Zero-point energy of K₂O with the exact kinetic energy

In K₂O, let ρ₁ and ρ₂ be the vectors from the central O to the two K atoms, in units of 2.259 Å, and θ the angle between them. Put uᵢ = 1/|ρᵢ|, zᵢ = 1 − uᵢ and d = cos θ + 1. With the commonest isotopes and the centre of mass removed, in cm⁻¹,

H = −0.08478(∇₁² + ∇₂²) − (0.4545∇₁ + 0.4545∇₂)² + V₁ + V₂ + 0.08478(u₁² + u₂²)(14500d) + W,
Vᵢ = 156000zᵢ² − 156000zᵢ³ + 3000000zᵢ⁶,
W = 20000z₁z₂.

The potential was fitted to B3LYP/def2-TZVPP gradients near equilibrium, except for the sixth powers, which were added to keep each Vᵢ above most of its quadratic term. The rounded numbers define H. Bound the lowest of its levels E₀ ≤ E₁ ≤ … with zero angular momentum and no exchange symmetry imposed. All claims are about this model, not about experiment.

Bounds, including any figure marked "at least", are rounded outwards (lower ones down, upper ones up), and the coefficients of inequalities in the safe direction. Gaps and percentages come from the printed bounds.

Three steps lead to a solvable operator below H. The term with the sum of gradients is the central O atom's kinetic energy, which is nonnegative and is dropped. By Sturm's theorem Vᵢ ≥ 128000zᵢ². And completing squares, 20000z₁z₂ ≥ −10000(z₁² + z₂²).

At zero angular momentum ψ depends only on the lengths ρᵢ and on c = cos θ, and on ρ₁ρ₂ψ each −∇ᵢ² acts as −∂²/∂ρᵢ² + uᵢ²L², with L² = −∂_c(1 − c²)∂_c. What is left therefore separates, since both bonds see the same angular operator L² + 14500d. Its lowest levels λ are at least 169.79, 509.37, 847.95 and 1185.52, as found in Legendre polynomials with the potential among high degrees replaced by its minimum.

Each bond is then a Kratzer problem k(−∂²/∂ρ² + λu²) + Dz², with levels D(1 − g/n²) for g = D/k and n = v + ½ + √(g + λ + ¼), v = 0, 1, …. For O–K, k = 0.08478 and D = 128000 − 10000 = 118000, so g ≈ 1391840 and the lowest has n − √g ≈ 0.572063 and an energy of at least 114.35. Adding the two bonds' energies at the same λ, for quanta (v₁, v₂, angular), gives E₀ ≥ 228.7 from (0, 0, 0), E₁ ≥ 286.18 from (0, 0, 1), E₂ ≥ 343.46 from (0, 0, 2) and E₃ ≥ 400.54 from (0, 0, 3) (100 ms).

That bound on E₀ is 229 under the best upper bound below, or 50% of E₀. In the best trial state below (uncertified), the central atom's kinetic energy accounts for 141 of it, the lowered stretching curves for 35 and the cross terms for 7; the other 46 is gained by relaxing the state.

Temple's inequality needs a bound on E₁ above E₀ ≈ 457.5, and 286.18 is below it. Call the separable operator H₀. The levels of H₀ + t(H − H₀) rise with t, so a lower bound at one t holds at all larger t, and for H. If at some t a level's Ritz value is under the known bound on the next, Lehmann's method bounds that level and all lower ones from below. Starting from the separable state (0, 1, 3), with 520 functions (21 s):

t | known | Ritz value of the level beneath, at this t | new bounds
0.02 | E₁₃ ≥ 599.82 | 593.0 | E₁₂ ≥ 593
0.04 | E₁₂ ≥ 593 | 585.8 | E₁₁ ≥ 585.8
0.06 | E₁₁ ≥ 585.8 | 580.7 | E₁₀ ≥ 580.6, E₉ ≥ 571.3
0.08 | E₉ ≥ 571.3 | 558.9 | E₈ ≥ 558.8
0.12 | E₈ ≥ 558.8 | 552.0 | E₇ ≥ 551.9, E₆ ≥ 543.1
0.14 | E₆ ≥ 543.1 | 534.3 | E₅ ≥ 534.3
0.2 | E₅ ≥ 534.3 | 527.2 | E₄ ≥ 527.1
0.28 | E₄ ≥ 527.1 | 519.3 | E₃ ≥ 519.3
0.34 | E₃ ≥ 519.3 | 507.5 | E₂ ≥ 507.5
0.62 | E₂ ≥ 507.5 | 497.7 | E₁ ≥ 497.7

Now take ρ₁^732.9 exp(−732ρ₁) ρ₂^732.9 exp(−732ρ₂) (1 − cos θ)^70 times a polynomial in ρ₁, ρ₂ and cos θ. All integrals are rational multiples of its norm (2.8 s). The Ritz energy ε is an upper bound, and with E₁ ≥ 497.7 and the variance σ², Temple's lower bound is ε − σ²/(497.7 − ε), provided that the denominator is positive.

degree | functions | ε | σ² | Temple's bound | gap/E₀
0 | 1 | 494.9 | 26590 | below 0 | –
2 | 10 | 461.7 | 4590 | 334.2 | 28%
4 | 35 | 458.0 | 735.9 | 439.4 | 4.1%
6 | 84 | 457.6 | 111.1 | 454.7 | 0.63%
8 | 165 | 457.47 | 16.49 | 457.05 | 0.092%
10 | 286 | 457.460 | 2.456 | 457.398 | 0.014%

So 457.398 ≤ E₀ ≤ 457.460 for K₂O. The harmonic frequencies of this H are 539.245, 237.263, 69.977 and 69.977, and half their sum, 458.231, is too high by at least 0.77. The best state has ⟨zᵢ⟩ = 0.00229 and ⟨d⟩ = 0.014, uncertified.

Gaps and ratios use the printed bounds unless stated. Intermediate decimals and uncertified values are each rounded from full precision, but the half sum and the gain from relaxing use the printed ones. The final lower bound is the row of degree 10.